Quantum Max Cut on a graph with 6 vertices and 8 edges, with weights

On 6 qubits, hᵢⱼ = (1 − SWAPᵢⱼ)/2 projects on a singlet. Bound the top eigenvalue λ of Σ w hᵢⱼ over the 8 edges:
w = 3 on 4–5, 5–6
w = 2 on 1–2, 3–5
w = 1 on 2–3, 2–5, 3–4, 3–6

Bounds are rounded outwards (lower ones down, upper ones up). Percentages come from the printed bounds, and the share of λ that the matching achieves is rounded down.

Any state's score bounds λ from below. A maximum cut, {1,3,5} | {2,4,6}, misses 3–5, and scores 12/2 as a product state. Singlets on the matching 1–2, 3–4, 5–6 leave 1/4 on the other edges, and score 6 + 8/4 = 8.

From above, a star of d edges has Σh ≤ (d+1)/2, so the positive parts of 2⟨h⟩ − 1 form a fractional matching. Its dual, yᵢ + yⱼ ≥ w with y = 3 on {5}, 2 on {1} and 1 on {3} (0 elsewhere), gives λ ≤ (14 + 6)/2 = 10.

Squares of Hermitian operators are nonnegative, and expand by h² = h and {hᵢⱼ, hᵢₖ} = (hᵢⱼ + hᵢₖ − hⱼₖ)/2.
  (9 − 8h₁₂ − 2h₂₃ − h₂₅)² = 81 − 68h₁₂ − 23h₂₃ − 12h₂₅ − 8h₁₃ − 4h₁₅ − h₃₅, weight 7
  (5 − h₂₃ − 3(h₃₄ + h₃₆) − 4h₃₅)² = 25 − 4h₂₃ − 9(h₃₄ + h₃₆) − 10h₃₅ − 1.5(h₂₄ + h₂₆) − 2h₂₅ − 6(h₄₅ + h₅₆) − 4.5h₄₆, weight 16
  (3 − h₃₅ − 2(h₄₅ + h₅₆))² = 9 − 3h₃₅ − 5(h₄₅ + h₅₆) − (h₃₄ + h₃₆) − 2h₄₆, weight 28
  (8 − h₂₅ − 2h₃₅ − 5(h₄₅ + h₅₆))² = 64 − 9h₂₅ − 17h₃₅ − 35(h₄₅ + h₅₆) − h₂₃ − 2.5(h₂₄ + h₂₆) − 5(h₃₄ + h₃₆) − 12.5h₄₆, weight 14
The weighted sum is ≥ 0, with constant 7×81 + 16×25 + 28×9 + 14×64 = 2115. Dropping non-edges, each coefficient of −h should reach 242w:
  1–2: 7×68 = 476, short by 8
  2–3: 7×23 + 16×4 + 14×1 = 239, short by 3
  2–5: 7×12 + 16×2 + 14×9 = 242
  3–4, 3–6: 16×9 + 28×1 + 14×5 = 242
  3–5: 7×1 + 16×10 + 28×3 + 14×17 = 489
  4–5, 5–6: 16×6 + 28×5 + 14×35 = 726
Since h ≤ 1, λ ≤ (2115 + 11)/242 < 8.7852.

Diagonalization certifies 8.65741 ≤ λ ≤ 8.65742. Measured from the lower end, the stars are 16% off and these squares 1.5%. At level k of a hierarchy, a semidefinite program finds the best sum of squares of degree-k polynomials in Paulis or swaps:
  Pauli level 1 (11 moments): λ ≤ 11.0001, 27% off
  swap level 1 (38 moments): λ ≤ 8.65742, <0.001% off
  Pauli level 2 (38 moments): λ ≤ 8.65742, <0.001% off
  swap level 2 (47 moments, 0.1 s): λ ≤ 8.65742, <0.001% off

Total spin 3 scores 0. For each lower total spin S, the top eigenvalue, and its bound from swap level 1 with ⟨hS²⟩ = S(S+1)⟨h⟩ imposed:
  S = 2, irrep [5,1], dimension 6 − 1 = 5: x/2 ≈ 5.835, where x⁴ − 24x³ + 187x² − 536x + 384 = 0; bound 5.836
  S = 1, irrep [4,2], dimension 15 − 6 = 9: 8.036; bound 8.046
  S = 0, irrep [3,3], dimension 20 − 15 = 5: x/2 ≈ 8.657, where x³ − 36x² + 403x − 1376 = 0; bound 8.658
Only S = 0 has a bound reaching λ.

By the printed squares alone, the matching achieves 8/8.7852 ≥ 91.0% of λ.